Lowest energy at 5 flux quanta per cell in a hexagonal lattice with plane group p31m

A spinless charge in the infinite plane has H = (−i∇ − A)² + V, with

V = −0.2 C₁ + 0.1 C₂ + 0.2 C₃
C₁ = cos x + cos y + cos(x − y)
C₂ = sin(2x − y) − sin(x − 2y) − sin(x + y)
C₃ = cos 2x + cos 2y + cos(2x − 2y)

The coordinates are the phases bᵢ·r of the cell's reciprocal basis, so ∇² = ∂x² + ∂x∂y + ∂y², with energies in units of ħ²b₁²/2m. Reciprocal vectors G = (h, j) have integer entries, and |G|² = h² + hj + j². Lengths are in units of 1/b₁. The field B = curl A is uniform, and B times the cell's area is 2π × 5. Bound the bottom E₀ of the spectrum.

Bounds are rounded outwards (lower ones down, upper ones up) unless marked ≈, and the factors exp(−X/2) and √(1 − exp(−X)) below are rounded up. Percentages come from the printed numbers.

The cell's area is 4π²/√0.75, so B ≈ 0.6891611, and without V the Landau levels are (2n + 1)B. Term by term V ≥ −(0.2×3 + 0.1×3 + 0.2×3) = −1.5, and subdividing the cell proves V ≥ v = −0.612. Hence E₀ ≥ B + v ≥ 0.077. By the diamagnetic inequality, E₀ is also at least its value with no field, which plane waves put above −0.079. To mix the two, let K = (−i∇ − A)² ≥ B and write H = 0.8K + (0.2K + V). The bracket is at least the bottom of −0.2∇² + V, which plane waves put above −0.242. So E₀ ≥ 0.8B − 0.242 ≥ 0.309, better than either.

Let P project on the lowest Landau level. It turns a wave exp(iG·r) into exp(−X/2) times a unitary, with X = |G|²/2B. These are the waves of V and V²:

wave | G² | sum of coefficients' sizes ≤ | X | exp(−X/2) ≤
C₁ | 1 | 3 | 0.726 | 0.696
C₂ | 3 | 3 | 2.18 | 0.337
C₃ | 4 | 3 | 2.90 | 0.235
C₄ = cos(2x − y) + cos(x − 2y) + cos(x + y) | 3 | 3 | 2.18 | 0.337
C₅ = cos(3x − 2y) + cos(3x − y) + cos(2x − 3y) + cos(2x + y) + cos(x − 3y) + cos(x + 2y) | 7 | 6 | 5.08 | 0.079
C₆ = sin(3x − 2y) + sin(3x − y) − sin(2x − 3y) − sin(2x + y) − sin(x − 3y) − sin(x + 2y) | 7 | 6 | 5.08 | 0.079
C₇ = cos 3x + cos 3y + cos(3x − 3y) | 9 | 3 | 6.53 | 0.039
C₈ = cos(4x − 2y) + cos(2x − 4y) + cos(2x + 2y) | 12 | 3 | 8.71 | 0.013
C₉ = sin(4x − 3y) + sin(4x − y) − sin(3x − 4y) − sin(3x + y) − sin(x − 4y) − sin(x + 3y) | 13 | 6 | 9.43 | 0.009
C₁₀ = cos 4x + cos 4y + cos(4x − 4y) | 16 | 3 | 11.6 | 0.004

So ‖PVP‖ ≤ 0.6×0.696 + 0.3×0.337 + 0.6×0.235 = 0.6597. Each wave leaks out of the level with amplitude √(1 − exp(−X)), so the squared coupling to higher levels is at most (0.6×0.719 + 0.3×0.942 + 0.6×0.973)² ≤ 1.685. It's also at most ‖PV²P‖, and
V² = 0.135 + 0.06 C₃ − 0.05 C₄ − 0.04 C₅ − 0.04 C₆ − 0.03 C₇ + 0.035 C₈ + 0.02 C₉ + 0.02 C₁₀
makes that at most 0.135 + 0.18×0.235 + 0.15×0.337 + 0.24×0.079 + 0.24×0.079 + 0.09×0.039 + 0.105×0.013 + 0.12×0.009 + 0.06×0.004 ≤ 0.272. The two blocks of H are at least B − 0.6597 ≥ 0.0294 and 3B + v ≥ 1.4554. The 2×2 matrix with that diagonal and squared coupling 0.272 gives E₀ ≥ −0.141, which is no improvement. From above, the level's Gaussian state damps each wave by exp(−X). Centred at (0, 0)π, where C₁ ≈ 3.00, C₂ ≈ 0 and C₃ ≈ 3.00, it gives E₀ ≤ 0.432.

The unitaries for (1, 0) and (0, 1) commute up to exp(±2πi × 1/5), so they reduce to 5×5 clock and shift matrices, times phases exp(iθ₁) and exp(iθ₂). Now let P keep N levels. At each θ, Ritz's method gives an upper bound. Any E < (2N + 1)B + v is a lower one if no eigenvalue falls below it on subtracting [PV²P − (PVP)²]/[(2N + 1)B + v − E] (Schur). The best state's energy is stationary in θ, so a grid of half-spacing δ misses it by at most ½Σ|V(G)|(|h| + |j|)²δ² ≈ 4.10δ², an allowance that the lower bounds include.

N | (2N + 1)B + v | E₀ ≥ | E₀ ≤ | width/(B − E₀) | allowance for θ | time
1 | 1.46 | 0.370 | 0.421 | 18% | 0.00056 | 1.2 s
2 | 2.83 | 0.398 | 0.417 | 6.7% | 6.2×10⁻⁵ | 2.3 s
4 | 5.59 | 0.4055 | 0.4085 | 1.1% | 6.2×10⁻⁵ | 4.2 s
8 | 11.10 | 0.40632 | 0.40645 | 0.046% | 6.2×10⁻⁵ | 9.4 s
20 | 27.64 | 0.406337 | 0.406399 | 0.022% | 6.2×10⁻⁵ | 29 s

So 0.406337 ≤ E₀ ≤ 0.406399, and the lattice lowers the energy by between 0.282762 and 0.282825. The lowest level's upper bound alone finds 95% of the proved 0.282762. At other fields:

flux quanta | B | E₀ | B − E₀
0 | 0 | [−0.079, −0.078] | [0.078, 0.079]
3 | 0.4135 | [0.181, 0.182] | [0.231, 0.233]
5 | 0.6891611 | [0.406337, 0.406399] | [0.282762, 0.282825]
10 | 1.3783 | [1.024, 1.026] | [0.352, 0.355]